Order of two Bloch levels at H in a body-centred cubic lattice with space group I23

A particle in the infinite continuum has H = −∇² + V, with

V = C₁ − 2 C₂ − 0.6 C₃
C₁ = cos 2x + cos 2y + cos 2z
C₂ = sin 2x sin y sin z + cyclic
C₃ = cos(3x + y) + cos(3x − y) + cyclic

Lengths are in units of a/2π and energies of (2πħ/a)²/2m, for a cube of side a. Reciprocal vectors G = (h, j, l) have integer entries with h + j + l even, and |G|² = h² + j² + l².

At Bloch vector k = (1, 0, 0), sector A is even under (x, y, z) → (−x, −y, z) and (−z, −x, y). Sector B is odd under (−x, −y, z) and (−x, y, −z). Bound their lowest levels, E_A and E_B, and Δ = E_B − E_A. “+ cyclic” adds the two images, under x → y → z → x, of all the terms before it in its sum.

Bounds are rounded outwards (lower ones down, upper ones up), and each term in a sum's upper bound is rounded up. Percentages, and bounds on Δ for this V, come from the printed numbers.

Term by term V ≥ −(1×3 + 2×3 + 0.6×6) = −12.6, and subdividing the cell proves V ≥ v = −4.75.

Sector A has symmetrized waves of kinetic energy 1, 3, 3, …, of which ten are needed.

function | kinetic energy t | mean square
f₁ = cos x + cos y + cos z | 1 | 3/2
f₂ = sin x sin y sin z | 3 | 1/8
f₃ = cos(2x + y) + cos(2x − y) + cyclic | 5 | 3
f₄ = cos(2x + z) + cos(2x − z) + cyclic | 5 | 3
f₅ = cos 3x + cos 3y + cos 3z | 9 | 3/2
f₆ = sin 2x sin 2y sin z + cyclic | 9 | 3/8
f₇ = cos 3x cos y cos z + cyclic | 11 | 3/8
f₈ = sin 3x sin y sin z + cyclic | 11 | 3/8
f₉ = cos(3x + 2y) + cos(3x − 2y) + cyclic | 13 | 3
f₁₀ = cos(4x + y) + cos(4x − y) + cyclic | 17 | 3

C₁f₁ = (1/2) f₁ + (1/2) f₃ + (1/2) f₄ + (1/2) f₅
C₂f₁ = (3/2) f₂ + f₆ + (1/2) f₈
C₃f₁ = (1/2) f₃ + f₅ + 2 f₇ + (1/2) f₉ + (1/2) f₁₀
Vf₁ = 0.5 f₁ − 3 f₂ + 0.2 f₃ + 0.5 f₄ − 0.1 f₅ − 2 f₆ − 1.2 f₇ − f₈ − 0.3 f₉ − 0.3 f₁₀

So f₁ has energy θ = 1 + 0.5 = 1.5, and squared couplings (after normalization) w₂ = 3²/12 = 0.75, w₃ = 0.2²×2 = 0.08, w₄ = 0.5²×2 = 0.5, w₅ = 0.1² = 0.01, w₆ = 2²/4 = 1, w₇ = 1.2²/4 = 0.36, w₈ = 1²/4 = 0.25, w₉ = 0.3²×2 = 0.18 and w₁₀ = 0.3²×2 = 0.18. Orthogonal to f₁, H ≥ t + v ≥ 3 − 4.75 = −1.75. By the Schur complement, any E below −1.75 with Σ w/(t + v − E) ≤ θ − E is a lower bound. At E = −2.01 the sum is 0.75/0.26 + 0.58/2.26 + 1.01/6.26 + 0.61/8.26 + 0.18/10.26 + 0.18/14.26 ≤ 2.885 + 0.257 + 0.162 + 0.074 + 0.018 + 0.013 = 3.409, and θ − E = 3.51, so E_A ≥ −2.01. Temple's inequality gives nothing from f₁, since −1.75, the bound on the sector's second level, doesn't exceed θ. V averages −1.5 in f₂, so f₁ + u f₂ has energy (1.5 − 0.5 u + 0.125 u²)/(1 + (1/12) u²), and u = 3.5 gives E_A ≤ 0.64.

Sector B starts at t = 1, 3, 3, …, of which 14 are needed.

function | t | mean square
g₁ = sin x | 1 | 1/2
g₂ = cos x sin y sin z | 3 | 1/8
g₃ = sin 2x cos y | 5 | 1/4
g₄ = sin x cos 2y | 5 | 1/4
g₅ = sin x cos 2z | 5 | 1/4
g₆ = sin 2y sin z | 5 | 1/4
g₇ = sin y sin 2z | 5 | 1/4
g₈ = sin 3x | 9 | 1/2
g₉ = cos 2x sin 2y sin z | 9 | 1/8
g₁₀ = cos 2x sin y sin 2z | 9 | 1/8
g₁₁ = cos 3x sin y sin z | 11 | 1/8
g₁₂ = sin x cos 3y cos z | 11 | 1/8
g₁₃ = sin 2x cos 3z | 13 | 1/4
g₁₄ = sin 4x cos y | 17 | 1/4

C₁g₁ = −(1/2) g₁ + g₄ + g₅ + (1/2) g₈
C₂g₁ = (1/2) g₂ + (1/2) g₆ + (1/2) g₇ − (1/2) g₉ − (1/2) g₁₀ − (1/2) g₁₁
C₃g₁ = −g₃ + 2 g₁₂ + g₁₃ + g₁₄
Vg₁ = −0.5 g₁ − g₂ + 0.6 g₃ + g₄ + g₅ − g₆ − g₇ + 0.5 g₈ + g₉ + g₁₀ + g₁₁ − 1.2 g₁₂ − 0.6 g₁₃ − 0.6 g₁₄

Here θ = 1 − 0.5 = 0.5, and w₂ = 1²/4 = 0.25, w₃ = 0.6²/2 = 0.18, w₄ = 1²/2 = 0.5, w₅ = 1²/2 = 0.5, w₆ = 1²/2 = 0.5, w₇ = 1²/2 = 0.5, w₈ = 0.5² = 0.25, w₉ = 1²/4 = 0.25, w₁₀ = 1²/4 = 0.25, w₁₁ = 1²/4 = 0.25, w₁₂ = 1.2²/4 = 0.36, w₁₃ = 0.6²/2 = 0.18 and w₁₄ = 0.6²/2 = 0.18. E must stay below 3 − 4.75 = −1.75. At E = −1.96 the sum is 0.25/0.21 + 2.18/2.21 + 0.75/6.21 + 0.61/8.21 + 0.18/10.21 + 0.18/14.21 ≤ 1.191 + 0.987 + 0.121 + 0.075 + 0.018 + 0.013 = 2.405, and θ − E = 2.46, so E_B ≥ −1.96. Temple fails, as −1.75 ≤ θ. V averages −0.5 in g₂, so g₁ + u g₂ has energy (0.5 − 0.5 u + 0.625 u²)/(1 + 0.25 u²), and u = 0.47 gives E_B ≤ 0.39.

So far −2.6 ≤ Δ ≤ 2.4, which leaves the order open. Now let P project on a sector's n functions of least kinetic energy, listed above or not. Ritz's upper bound ignores the rest. Schur's lower bound keeps the couplings to them, but lowers V to −4.75 among them. Aronszajn's lowers W = V + 4.75 ≥ 0 to WP(PWP)⁻¹PW, and also bounds the second level, which Temple's inequality needs.

sector | n | Ritz (upper) | Schur | Aronszajn | Temple | (upper − best lower)/splitting | time
A | 1 | 1.50 | −2.01 | −1.84 | no bound | 708% | 4 ms
A | 3 | 0.64 | −0.85 | −0.54 | no bound | 250% | 4 ms
A | 8 | 0.29 | 0.11 | 0.12 | −0.62 | 36% | 4 ms
A | 18 | 0.1717 | 0.1650 | 0.1651 | 0.1053 | 1.4% | 5 ms
A | 43 | 0.166256 | 0.166172 | 0.166173 | 0.164537 | 0.018% | 8 ms
A | 100 | 0.16618105 | 0.16618092 | 0.16618091 | 0.16617640 | 2.8×10⁻⁵% | 22 ms
B | 1 | 0.50 | −1.96 | −1.82 | no bound | 492% | 3 ms
B | 3 | 0.39 | −1.28 | −0.97 | no bound | 288% | 4 ms
B | 9 | −0.10 | −0.45 | −0.41 | −1.15 | 66% | 5 ms
B | 22 | −0.277 | −0.316 | −0.314 | −0.473 | 7.8% | 6 ms
B | 58 | −0.3039 | −0.3058 | −0.3057 | −0.3222 | 0.38% | 15 ms
B | 145 | −0.305454 | −0.305471 | −0.305471 | −0.305739 | 0.0036% | 60 ms
B | 260 | −0.30546853 | −0.30546878 | −0.30546880 | −0.30547491 | 5.3×10⁻⁵% | 0.2 s

Hence −0.47164983 ≤ Δ ≤ −0.47164945, and B is lower. Among all the levels at this k (uncertified), E_A is band 4 and E_B is shared by bands 1 to 3.

First-order perturbation theory gives Δ = −1. Second order gives 1.5 − 0.75/2 − 0.58/4 − 1.01/8 − 0.61/10 − 0.18/12 − 0.18/16 ≈ 0.767 for A, which is provably too high, by about 127% of |Δ|. For B it gives 0.5 − 0.25/2 − 2.18/4 − 0.75/8 − 0.61/10 − 0.18/12 − 0.18/16 ≈ −0.351, which is provably too low, by about 9.7% of |Δ|.

By Hellmann–Feynman, ⟨C⟩ is a level's slope in that term's amplitude. The means in the converged states are uncertified, and the last column is proved.

term | mean in f₁ | in state A | in g₁ | in state B | Δ without the term
C₁ | 1/2 | −0.97 | −1/2 | −1.08 | [0.0512, 0.0513]
C₂ | 0 | 0.69 | 0 | 0.45 | [−1.13, −1.12]
C₃ | 0 | −0.15 | 0 | 0.05 | [−0.344, −0.343]

Removing C₁ reverses the order.